Weighted clusters for the spin-1 bilinear-biquadratic model on the frustrated bilayer kagome lattice, J = (−0.2, −1, −0.4), b = 1.5

Spins 1 sit on the infinite frustrated bilayer kagome lattice. Its 2D cell has six sites (A1 to A6), and A3(−1,1) is A3 shifted by (−1,1) cells. Each cell's 27 bonds form three symmetry classes:
class 1, J₁ = −0.2: A1–A3, A1–A3(−1,1), A1–A5, A1–A5(0,1), A2–A4, A2–A4(1,−1), A2–A6, A2–A6(1,0), A3–A5, A3–A5(1,0), A4–A6, A4–A6(0,1) (in a layer, making separate nets)
class 2, J₂ = −1: A1–A4, A2–A3, A5–A6 (rungs, making dimers)
class 3, J₃ = −0.4: A1–A2, A1–A2(−1,1), A1–A6, A1–A6(0,1), A2–A5, A2–A5(1,0), A3–A4, A3–A4(1,−1), A3–A6, A3–A6(1,0), A4–A5, A4–A5(0,1) (diagonals between the layers, making a connected net)
H = Σ J [Sᵢ·Sⱼ + b (Sᵢ·Sⱼ)²] counts each bond once, with b = 1.5 and ħ = 1. Bound the ground-state energy per site, e.

Bounds are rounded outwards (lower ones down, upper ones up), and a tiny safety margin can shift even round values. Gaps and percentages come from the printed numbers.

Let c₁, c₂, c₃ be the means of ⟨S·S⟩ over each class and q₁, q₂, q₃ those of ⟨(S·S)²⟩ over each class. Then e = −0.4 c₁ − 0.5 c₂ − 0.8 c₃ − 0.6 q₁ − 0.75 q₂ − 1.2 q₃. One bond has S·S = −2, −1, 1 at total spin 0, 1, 2, with levels −0.8, −0.1, −0.5 in class 1; −4, −0.5, −2.5 in class 2; −1.6, −0.2, −1 in class 3. Term by term, e ≥ −2 × 0.8 − (1/2) × 4 − 2 × 1.6 = −6.8000.

Any state bounds e from above. These repeat a unit along the given cell vectors, perhaps with commuting or disjoint gates on top, so that interval arithmetic can evaluate them on the infinite lattice.
optimized unit | repeated by | e ≤
six unentangled spins | (1,0) (0,1) | −5.1 + 10⁻⁶
one 10-site and one 8-site cluster | (1,0) (1,−3) | −5.1678
one 10-site and one 8-site cluster joined by four 3-site and two 2-site gates | (1,0) (1,−3) | −5.1779

For Anderson's cluster bound, spread one cell's total couplings, −2.4 for c₁, −3 for c₂, −4.8 for c₃, −3.6 for q₁, −4.5 for q₂ and −7.2 for q₃, over the matching terms in a cluster, to make an operator W. Averaged over its symmetry copies, ⟨W⟩ = 6e in the ground state, so e ≥ λ/6 for its lowest eigenvalue λ. The weights can be tuned, and other terms added with weights that cancel over equivalent places, since neither changes that average. These are six of 43 clusters tried with tuned weights, each the best trade-off of bound and simplicity in its size range, except V, picked as a weaker contrast:
I, a triangle with one of its eleven neighbours: A1, A2, A4, A6(0,1)
II, a 5-site simplex: A1, A2, A4, A5, A6
III, a 5-site simplex with two of its 13 neighbours: A1, A2, A4, A5, A6, A4(0,−1), A6(0,1)
IV, a 6-site simplex with two of its twelve neighbours: A1, A2, A3, A4, A5, A6, A5(1,0), A1(1,−1)
V, a tetrahedron with four of its ten neighbours: A1, A2, A3, A4, A5(1,0), A5(0,1), A6(1,0), A6(0,1)
VI, a class-2 bond with its eight neighbours: A1, A4, A2, A3, A5, A6, A5(0,1), A6(0,1), A2(−1,1), A3(−1,1)

The table has certified lower bounds on e, with the number of free weights in brackets. The gap is from a row's best bound to the best trial state's energy, relative to 1.7779, that state's depth below the infinite-temperature energy −3.4.
cluster | sites | bonds by class | equal weights | tuned weights | added pair terms | added four-site terms | gap | seconds
I | 4 | 2+1+2 | −5.6688 | none free | none free | none free | 28% | <0.1
II | 5 | 4+2+4 | −5.4535 | −5.4525 (6) | none free | −5.4525 (7) | 15% | 0.1
III | 7 | 6+2+6 | −5.3902 | −5.3719 (10) | none free | −5.3719 (13) | 11% | 0.5
IV | 8 | 9+3+8 | −5.3838 | −5.3462 (18) | none free | −5.3450 (51) | 9.4% | 35
V | 8 | 6+4+6 | −5.4223 | −5.3823 (6) | none free | −5.3823 (16) | 11% | 0.8
VI | 10 | 12+5+12 | −5.3437 | −5.3103 (6) | none free | not run | 7.4% | 6
On VI, tuned weights close 20% of the gap from −5.3437 and added pair terms none.

Number the sites of VI from 1 to 10. Each row's terms share its weight evenly.
for | terms | equal weight | mean in a ground state of that W | tuned weight
c₁ | 1–4, 1–5, 1–7, 1–10, 2–3, 2–6, 2–8, 2–9 | −1.6 | −0.180 | −3
c₁ | 3–6, 4–5, 7–10, 8–9 | −0.8 | −0.261 | 0.6
c₂ | 1–2 | −0.6 | −0.301 | −5.4
c₂ | 3–4, 5–6, 7–8, 9–10 | −2.4 | −0.573 | 2.4
c₃ | 1–3, 1–6, 1–8, 1–9, 2–4, 2–5, 2–7, 2–10 | −3.2 | −0.245 | −4.7
c₃ | 3–5, 4–6, 7–9, 8–10 | −1.6 | −0.371 | −0.1
q₁ | 1–4, 1–5, 1–7, 1–10, 2–3, 2–6, 2–8, 2–9 | −2.4 | 2.155 | −4.2
q₁ | 3–6, 4–5, 7–10, 8–9 | −1.2 | 2.255 | 0.6
q₂ | 1–2 | −0.9 | 2.299 | −6.5
q₂ | 3–4, 5–6, 7–8, 9–10 | −3.6 | 2.571 | 2
q₃ | 1–3, 1–6, 1–8, 1–9, 2–4, 2–5, 2–7, 2–10 | −4.8 | 2.215 | −7
q₃ | 3–5, 4–6, 7–9, 8–10 | −2.4 | 2.358 | −0.2
Equal weights let q₂ be 2.299 on 1–2 but 2.571 on the equivalent 3–4. Tuning gives these two terms the weights −6.5 and 0.50, and both means become 2.450 in a mixture of the tuned W's lowest states. For total Sᶻ = 0, 1, 2, 3, 4, W's lowest levels are −31.8737, −31.8180, −31.7706, −31.4236, −31.0748, and no other sector goes below the least of them. With these rounded weights, interval Cholesky factorization proves W ≥ −31.8737, so e ≥ −5.3123. The table's −5.3103 comes from a separate certificate, with the weights tuned to seven decimals.

The best lower bound is the table's entry for VI with tuned weights, whose certificate isn't printed. So −5.3103 ≤ e ≤ −5.1779, which is 0.0779 to 0.2103 below the unentangled state's −5.1.
uncertified mean | optimum of cluster VI | best trial state | difference × coefficient in e
c₁ | −0.1722 | −0.0574 | −0.0459
c₂ | −0.4511 | −0.3558 | −0.0477
c₃ | −0.2150 | −0.0976 | −0.0939
q₁ | 2.1623 | 2.0278 | 0.0807
q₂ | 2.4500 | 2.3516 | 0.0738
q₃ | 2.2015 | 2.0638 | 0.1652
The last column adds up to 0.1322, which differs from cluster VI's gap of 0.1324 owing to rounding.

Retuning cluster IV, without added terms, at other values of b gives these bounds, beside some of its uncertified means:
b | e ≥ | q₁ | q₂ | q₃
0 | −1.7001 | 1.00 | 1.00 | 1.00
0.5 | −2.5501 | 1.00 | 1.00 | 1.00
1 | −3.4001 | 1.79 | 1.79 | 1.79
2 | −7.3000 | 2.23 | 2.47 | 2.23
2.5 | −9.2586 | 2.21 | 2.53 | 2.22
3.5 | −13.1834 | 2.18 | 2.61 | 2.19
Used as a trial state at another b, the original ground state has energy e + (−0.4 q₁ − 0.5 q₂ − 0.8 q₃)(b − 1.5), which can't be below that row's bound. Since e ≤ −5.1779, b = 3.5 gives 0.4 q₁ + 0.5 q₂ + 0.8 q₃ ≤ (−13.1834 + 5.1779)/(−2) ≤ 4.003 and b = 1 gives 0.4 q₁ + 0.5 q₂ + 0.8 q₃ ≥ (−3.4001 + 5.1779)/0.5 ≥ 3.555.